Bottom of the lowest band, from local energies, in a hexagonal lattice with space group P6₃/mmc

A particle in the infinite continuum has H = −∇² + V, where

V = 0.8 C₁ − C₂
C₁ = cos x + cos y + cos(x − y)
C₂ = [sin x − sin y − sin(x − y)] sin z

The coordinates are the phases bᵢ·r of the cell's reciprocal basis, so ∇² = ∂x² + ∂x∂y + ∂y² + 0.5∂z², with energies in units of ħ²b₁²/2m. Reciprocal vectors G = (h, j, l) have integer entries, and |G|² = h² + hj + j² + 0.5l². Bound the least energy E₀, which is measured from V's mean.

Bounds are rounded outwards (lower ones down, upper ones up). Percentages come from the printed numbers.

Term by term V ≥ −(0.8×3 + 1×3) = −5.4, and subdividing the cell proves V ≥ v = −3.8. To improve on E₀ ≥ −3.8, write H = (∇ + ∇S)†·(∇ + ∇S) + ε, with S real and periodic. Here ε = V + ∇²S − |∇S|² is the local energy of exp(−S). The first term is nonnegative and annihilates exp(−S), so min ε ≤ E₀ ≤ max ε (Barta).

Build S from C₁ and C₂. Each symmetrized wave C below has −∇²C = tC, so its coefficient in ∇Cᵢ·∇Cⱼ is that in CᵢCⱼ times (tᵢ + tⱼ − t)/2.

wave | t | size at most
C₁ | 1 | 3
C₂ | 1.5 | 3
C₃ = cos 2z | 2 | 1
C₄ = cos(2x − y) + cos(x − 2y) + cos(x + y) | 3 | 3
C₅ = [cos x + cos y + cos(x − y)] cos 2z | 3 | 3
C₆ = cos 2x + cos 2y + cos(2x − 2y) | 4 | 3
C₇ = [sin 2x − sin 2y − sin(2x − 2y)] sin z | 4.5 | 3
C₈ = [cos(2x − y) + cos(x − 2y) + cos(x + y)] cos 2z | 5 | 3
C₉ = [cos 2x + cos 2y + cos(2x − 2y)] cos 2z | 6 | 3

C₁² = 3/2 + C₁ + C₄ + (1/2) C₆, so |∇C₁|² = 3/2 + (1/2) C₁ − (1/2) C₄ − (1/2) C₆
C₁C₂ = −C₂ + (1/2) C₇, so ∇C₁·∇C₂ = −(1/2) C₂ − (1/2) C₇
C₂² = 3/4 − (1/2) C₁ − (3/4) C₃ + (1/2) C₄ + (1/2) C₅ − (1/4) C₆ − (1/2) C₈ + (1/4) C₉, so |∇C₂|² = 9/8 − (1/2) C₁ − (3/8) C₃ + (1/8) C₆ + (1/2) C₈ − (3/8) C₉

For S = s₁C₁ + s₂C₂, ε has mean −1.5 s₁² − 1.125 s₂², and its terms include C₁ times 0.8 − s₁ − 0.5 s₁² + 0.5 s₂² and C₂ times −1 − 1.5 s₂ + s₁s₂.

The coefficients 0.8 and −2/3 would make ∇²S cancel V. Tuned for a term-by-term estimate, S = 0.17 C₁ − 0.33 C₂ gives
ε = −0.1658625 + 0.67 C₁ − 0.5611 C₂ + 0.0408375 C₃ + 0.01445 C₄ + 0.0008375 C₆ − 0.0561 C₇ − 0.05445 C₈ + 0.0408375 C₉.
The waves add up to at most 4.235 in size, so E₀ ≥ −4.41, which is no better than v.

Tuned for the true minimum, S = 0.34 C₁ − 0.47 C₂ gives
ε = −0.4219125 + 0.51265 C₁ − 0.4548 C₂ + 0.0828375 C₃ + 0.0578 C₄ + 0.0301875 C₆ − 0.1598 C₇ − 0.11045 C₈ + 0.0828375 C₉.
At (π, π/2, 3π/2), ε ≈ −1.71, and subdivision proves −1.73 ≤ ε ≤ 1.4 everywhere.

Since min ε is concave in S, it can be maximized numerically, and then proved by subdivision. The listed waves join S in order of their terms' sizes in the last ε above. The shortfall is measured from the upper end of −1.3667 ≤ E₀ ≤ −1.3666, which Ritz's method and a Schur complement give in 833 fully symmetric functions (the ground state is positive, so it has that symmetry).

waves in S | rounded coefficients of C₁, C₂ | E₀ ≥ | relative shortfall | time
C₁ and C₂ | 0.34, −0.47 | −1.73 | 27% | 0.1 s
+ C₇, C₈ | 0.49, −0.56 | −1.59 | 16% | 3.1 s
+ C₄, C₆, C₉ | 0.38, −0.61 | −1.52 | 11% | 2.5 s
+ C₃, C₅ | 0.49, −0.61 | −1.48 | 8.3% | 0.5 s
+ 9 more from the previous row's ε | 0.55, −0.69 | −1.407 | 3.0% | 1.0 s

The dual of the first row minimizes the energy over densities subject only to the uncertainty relation ⟨−∇²⟩ ≥ (1/4) ⟨C₁⟩²/⟨3/2 + (1/2) C₁ − (1/2) C₄ − (1/2) C₆⟩ and those for other mixtures of C₁ and C₂. These means are uncertified:

mean of | relaxed density | ground state
C₁ | −1.0 | −1.1
C₂ | 1.6 | 1.5
−∇² | 0.76 | 0.95

Second-order perturbation theory gives −0.8²×(3/2)/1 − 1²×(3/4)/1.5 ≈ −1.460, which is provably too low, by about 6.8% of |E₀|.